An organic radical with 11 nuclei, in a field

An electron spin 1/2 has H = 200 Sᶻ + Σ A S·I (model values, MHz) with 1 × ¹³C (I = 1/2, A = 50), 3 × ¹⁹F (I = 1/2, A = 40), 3 × ¹H (I = 1/2, A = 10) and 4 × ¹H (I = 1/2, A = −4). Bound the lowest energy E at M = Sᶻ + Σ Iᶻ = −4, 0 and 4.

Bounds are rounded outwards (lower ones down, upper ones up), and the pieces' minima and the coefficients in Hψ/ψ are rounded down. Gains and percentages come from the printed bounds.

A star of bonds has no sign problem, so by Perron–Frobenius each group's total spin K is maximal in the lowest state, K = (1/2, 3/2, 3/2, 2). Give each a piece A S·K + βSᶻ − μm, with m = Sᶻ + Kᶻ. These sum to H − μM if Σβ = 200 + 3μ, and then E ≥ μM + the sum of their minima. Their lower Breit–Rabi levels are −A/4 − μm − ½√(A²(K+½)² + 2Aβm + β²), or AK/2 ± β/2 − μm in the stretched states m = ±(K+½). With μ = 0, β = (92, 86, 22, 0) gives E ≥ −64.855 − 81.896 − 20.694 − 4.000 = −171.445 at every M.

Barta's bound is E ≥ min Hψ/ψ for any ψ > 0, with the off-diagonal elements made negative. View a group as 2K qubits with n up, and take ψ = Π zⁿ. To the diagonal energy, flip-flops add −Σ|A|z(2K − n)/2 with the electron up, and −Σ|A|n/(2z) with it down.

M = −4. The basis state Sᶻ = −1/2, Kᶻ = (1/2, −1/2, −3/2, −2) gives E ≤ −(200 + 50×1/2 − 40×1/2 − 10×3/2 + 4×2)/2 = −99. With μ = −19 the minima are:
  A = 50, β = 53.7, at m = 0: −12.5 − ½√(50² + 53.7²) ≥ −49.187
  A = 40, β = 114.1, at m = −1: −10 − 19 − ½√(80² − 9128 + 114.1²) ≥ −79.722
  A = 10, β = 1.4, at m = −2 (stretched): 7.5 − 0.7 − 38 ≥ −31.200
  A = −4, β = −26.2, at m = −5/2 (stretched): −4 + 13.1 − 47.5 ≥ −38.400
So E ≥ −49.187 − 79.722 − 31.200 − 38.400 + 76 = −122.509. With z = (2.84, 1.63, 0.183, 0.0584), Hψ/ψ is at least:
  electron up, Σn = 1: −118.013 + 96n₁ + 52.6n₂ + 5.915n₃ − 1.884n₄, least at (0, 0, 0, 1): −119.897
  electron down, Σn = 2: −54 − 33.803n₁ − 32.27n₂ − 32.323n₃ − 32.247n₄, least at (1, 0, 1, 0): −120.126
So E ≥ −120.126 by Barta. Diagonalizing 13 states certifies [−112.1080, −112.1079], with ⟨Kᶻ⟩ ≈ (0.21, −0.30, −1.49, −2.00).

M = 0. The basis state Sᶻ = −1/2, Kᶻ = (1/2, 3/2, 1/2, −2) gives E ≤ −(200 + 50×1/2 + 40×3/2 + 10×1/2 + 4×2)/2 = −149. With μ = −4 the minima are:
  A = 50, β = 85, at m = 0: −12.5 − ½√(50² + 85²) ≥ −61.808
  A = 40, β = 78, at m = 1: −10 + 4 − ½√(80² + 6240 + 78²) ≥ −74.418
  A = 10, β = 34, at m = 0: −2.5 − ½√(20² + 34²) ≥ −22.224
  A = −4, β = −9, at m = −5/2 (stretched): −4 + 4.5 − 10 ≥ −9.500
So E ≥ −61.808 − 74.418 − 22.224 − 9.500 = −167.95. With z = (2.5, 2.5, 2.5, 1), Hψ/ψ is at least:
  electron up, Σn = 5: −204 + 87.5n₁ + 70n₂ + 17.5n₃, least at (0, 0, 1, 4): −186.5
  electron down, Σn = 6: −54 − 35n₁ − 28n₂ − 7n₃, least at (1, 3, 2, 0): −187
So E ≥ −187 by Barta. Diagonalizing 54 states certifies [−155.9350, −155.9349], with ⟨Kᶻ⟩ ≈ (0.49, 1.48, 0.51, −2.00).

M = 4. The basis state Sᶻ = −1/2, Kᶻ = (1/2, 3/2, 3/2, 1) gives E ≤ −(200 + 50×1/2 + 40×3/2 + 10×3/2 − 4×1)/2 = −148. With μ = 2 the minima are:
  A = 50, β = 87, at m = 0: −12.5 − ½√(50² + 87²) ≥ −62.673
  A = 40, β = 80, at m = 1: −10 − 2 − ½√(80² + 6400 + 80²) ≥ −81.283
  A = 10, β = 20, at m = 1: −2.5 − 2 − ½√(20² + 400 + 20²) ≥ −21.821
  A = −4, β = 19, at m = 1/2: 1 − 1 − ½√(10² − 76 + 19²) ≥ −9.811
So E ≥ −62.673 − 81.283 − 21.821 − 9.811 + 8 = −167.588. With z = (5.17, 6.71, 29.8, 78.1), Hψ/ψ is at least:
  electron up, Σn = 9: −1549.65 + 154.25n₁ + 154.2n₂ + 154n₃ + 154.2n₄, least at (0, 3, 3, 3): −162.45
  electron down, Σn = 10: −54 − 29.836n₁ − 22.981n₂ − 5.168n₃ + 1.974n₄, least at (1, 3, 3, 3): −162.361
So E ≥ −162.45 by Barta. Diagonalizing 13 states certifies [−154.8454, −154.8453], with ⟨Kᶻ⟩ ≈ (0.49, 1.48, 1.50, 1.00).

Each bound's distance from the upper end of E's enclosure, relative to that end's gain below the basis state. The last two bounds optimize a log ψ that is quadratic in the n's:
M | gain | pieces | Barta | quadratic, lower | quadratic, upper
−4 | 13.1079 | 79% | 61% | −112.1081 (<0.01%) | −112.1079 (<0.01%)
0 | 6.9349 | 173% | 448% | −156.64 (10%) | −155.9343 (<0.01%)
4 | 6.8453 | 186% | 111% | −154.8454 (<0.01%) | −154.8453 (<0.01%)